Gap of a deformed AKLT model on a decorated dice lattice

Put a spin 3/2 on each vertex of degree 3 and a spin 3 on each vertex of degree 6 of the dice lattice (the hubs), and 2 spins 1 along each edge. Ω is the valence-bond state with one spin-½ singlet on each bond, and with its amplitudes multiplied by √6/2 for each spin 1 in the state Sᶻ = 0. H sums, over neighbouring pairs, the projector on their states that never occur in Ω, which is its unique ground state. Bound the gap Δ on all large tori.

All bounds and ranges are rounded outwards (lower limits down, upper ones up). The percentage width comes from the printed bounds.

A star is a hub with ℓ sites on each leg. Its zero-energy states are labelled by a free spin ½ at the end of each leg. Their Gram matrix is the hub's symmetrizer, with each site multiplying its leg's σᶻ by −1/7 and σˣ, σʸ by −3/7. Normalized to mean 1, it has the eigenvalues
degree 3, ℓ = 1: 128/147 (×4), 50/49 (×2), 26/21 (×2)
degree 3, ℓ = 2: 7040/7203 (×4), 2402/2401 (×2), 7526/7203 (×2)
degree 6, ℓ = 1: 0.6665 (×5), 0.7663 (×18), 0.8433 (×9), 1.661 (×2), 2.081 (×2), 2.237 (×1), and others in between
degree 6, ℓ = 2: 0.9339 (×5), 0.9555 (×18), 0.9765 (×9), 1.113 (×2), 1.183 (×2), 1.207 (×1), and others in between

Neighbouring stars share 2ℓ − 2 sites. Let δ be the cosine of the least nonzero angle between their zero-energy spaces, which such Gram matrices determine. The projectors P on the stars' excited states obey {P,P′} ≥ −δ(tP + P′/t) for any t > 0, and other pairs commute. So ΣP has a gap of at least 1 − (3√2)δ:
ℓ | shared sites b | (3/7)ᵇ, for comparison | δ ≤ | 1 − (3√2)δ ≥ | seconds, including any work on the star's gap below
2 | 2 | 0.184 | 0.188 | 0.202 | 5

The star with ℓ = 1 can be diagonalized. Its lowest sectors:
degree | Sᶻ | states | zero modes | next level ≥
3 | 1/2 | 22 | 3 | 0.2043
3 | 3/2 | 17 | 1 | 0.263
3 | 5/2 | 10 | 0 | 0.3982
3 | 7/2 | 4 | 0 | 1.3846
6 | 0 | 673 | 20 | 0.0308
6 | 1 | 644 | 15 | 0.0339
6 | 2 | 560 | 6 | 0.0454
6 | 3 | 435 | 1 | 0.0754
6 | 4 | 294 | 0 | 0.1525
6 | 5 | 168 | 0 | 0.588
Longer legs are glued on one at a time, each sharing one site with the star. Parts with gaps e and e′, whose zero-energy spaces meet at cosine d, have a joint gap of at least [e + e′ − √((e − e′)² + 4ee′d²)]/2. A star's terms add up to at least eP, and no bond lies in more than two stars, so H ≥ (e/2)ΣP.
For ℓ = 2, a leg has e′ ≥ 0.9999. At degree 3 the steps have d ≤ 0.51, 0.485, 0.467 and leave e ≥ 0.142, 0.104, 0.0793, whereas diagonalizing that star gives 0.27. At degree 6 the steps have d ≤ 0.59, 0.578, 0.562, 0.542, 0.518, 0.494 and leave e ≥ 0.0198, 0.013, 0.00885, 0.00623, 0.00455, 0.00343. So Δ ≥ 0.00343 × 0.202/2 ≥ 0.000346.

Upper bound. Act on Ω with Σ(−1)ⁱuᵢOᵢ over the spins 1 of one edge, which by symmetry gives a state orthogonal to it. On that edge and its two hubs, Ω is an unknown mixture within 18 zero-energy states, so the trial energy lies between the extreme eigenvalues of a problem of that size:
O | u | trial energy
Sᶻ | 1, 1 | 0.466 to 0.774
Sᶻ | 1, −5 | 0.458 to 0.836
S⁺ | 1, 1 | 0.28 to 0.667
S⁺ | 4, 5 | 0.28 to 0.67

So the model is gapped, with 0.000346 ≤ Δ ≤ 0.667, a width of 99.9% of the upper bound.